Stark shift of imidazole-1-carbaldehyde at 20 kV/cm

Treat imidazole-1-carbaldehyde (SMILES O=Cn1ccnc1), with the dihedral C(also bonded to H and N)–N–C–O near 0°, as a rigid rotor with principal axes a, b and c, ignoring nuclear spin and any torsion or inversion (whose tunnelling can average away a component of a real dipole). Its calculated dipole (B3LYP/def2-SVPD) is 0.1 D along the a axis and 3.16 D along the b axis. With no angular momentum about the field, a state is a function of the field's direction n = (x, y, z) in the frame (a, b, c). In GHz, with its rounded rotational constants, a coupling of 0.5034 per D·kV/cm and L = −i n×∇ on the unit sphere,

H = 8.32 L_x² + 2.15 L_y² + 1.71 L_z² − x − 31.8y.

Bound its lowest eigenvalue E, and how well 20 kV/cm orients the dipole. All claims are about this model, not about experiment.

Bounds, including derived ones and any figure marked "at least", are rounded outwards (lower ones down, upper ones up), and the field term's minimum is rounded down. Gaps and percentages come from the printed bounds.

The field term alone gives E ≥ −31.8158. To use the kinetic energy, take Barta's bound E ≥ min Hψ/ψ with ψ = exp(k·n). The linear part of this local energy is (3.86k_x − 1)x + (10.03k_y − 31.8)y, when k_z = 0, and the rest is −8.32(n×k)_x² − 2.15(n×k)_y² − 1.71(n×k)_z². Cancelling the linear part, with k ≈ (0.259, 3.17, 0), proves E ≥ −83.8, worse than before. The better choice k = (0, 1.2, 0) has

Hψ/ψ ≈ −x − 19.764y − 2.462x² − 11.981z².

Add 11.99(x² + y² + z² − 1), which is zero, and complete the squares:

9.528(x − 0.05248)² + 11.99(y − 0.8242)² + 0.0092z² − 20.161.

Done in exact fractions, this gives E ≥ −20.17.

From above, k = (0.08, 1.8, 0) has |⟨n⟩| = coth 2|k| − 1/(2|k|) = 0.723980, with |k| = 1.80178, and energy (0.723980/1.80178)(1.93·0.08² + 5.015·1.8² − 0.08 − 31.8·1.8). Hence E ≤ −16.49.

For a convergent ladder, keep the spherical harmonics up to J, and within the rest replace the field term by its minimum, about −31.8158. That lowers H and leaves only shell J + 1 coupled; higher shells lie above 1.71(J + 2)(J + 3) − 31.8158. At J = 0 the coupled levels solve E = −1²/[3(−27.96 − E)] − 31.8²/[3(−21.79 − E)], the rest of shell 1 lies at −21.35, and the bound is the least of all these.

J | lower | Ritz (upper) | gap/|E| | time
0 | −33 | 0 | 194% | 5 ms
1 | −26 | −14 | 71% | 5 ms
2 | −18.0 | −16.5 | 8.8% | 6 ms
3 | −17.004 | −16.937 | 0.39% | 6 ms
4 | −16.9693 | −16.9668 | 0.015% | 9 ms
5 | −16.968317 | −16.968260 | 0.00034% | 10 ms
6 | −16.968300 | −16.968298 | 1.2×10⁻⁵% | 10 ms

So the exponentials miss E by 19% from below and 2.8% from above, and the ladder passes them at J = 2 and J = 2. Second-order perturbation theory, −(1²/3.86 + 31.8²/10.03)/3 = −33.7, is too low by at least 16. Harmonic libration about the field, with quanta 10.43 and 23.00, gives half their sum less 31.8158, or −15.1, too high by at least 1.8. Taken alone, the dipole along a gives [−0.084990, −0.084989] and the dipole along b gives [−16.953, −16.952]; their sum is too low by at least 0.068.

E is concave in the field, and its slope against the relative field is −√(1² + 31.8²)⟨cos⟩, for the angle between dipole and field. At 19.8 and 20.2 kV/cm it is at least −16.73535 and −17.20171, against at most −16.96829 midway. So (−16.73535 + 16.96829)/0.01 ≤ √(1² + 31.8²)⟨cos⟩ ≤ (−16.96829 + 17.20171)/0.01, and for imidazole-1-carbaldehyde ⟨cos⟩ lies in [0.7321, 0.7337]. The last Ritz state has ⟨n⟩ = (0.032, 0.732, 0), uncertified, for a dipole along (0.031, 1, 0). The next eigenvalue of this H, 3.86 above E without a field, lies in [−7.283893, −7.283873] by the last row's matrices, which is 9.68440 to 9.68443 above it.

Gaps and ratios use the printed bounds unless stated. Intermediate decimals and uncertified values are each rounded from full precision. The comparisons with E use the table's best bounds, which are tighter than the worked exponentials'.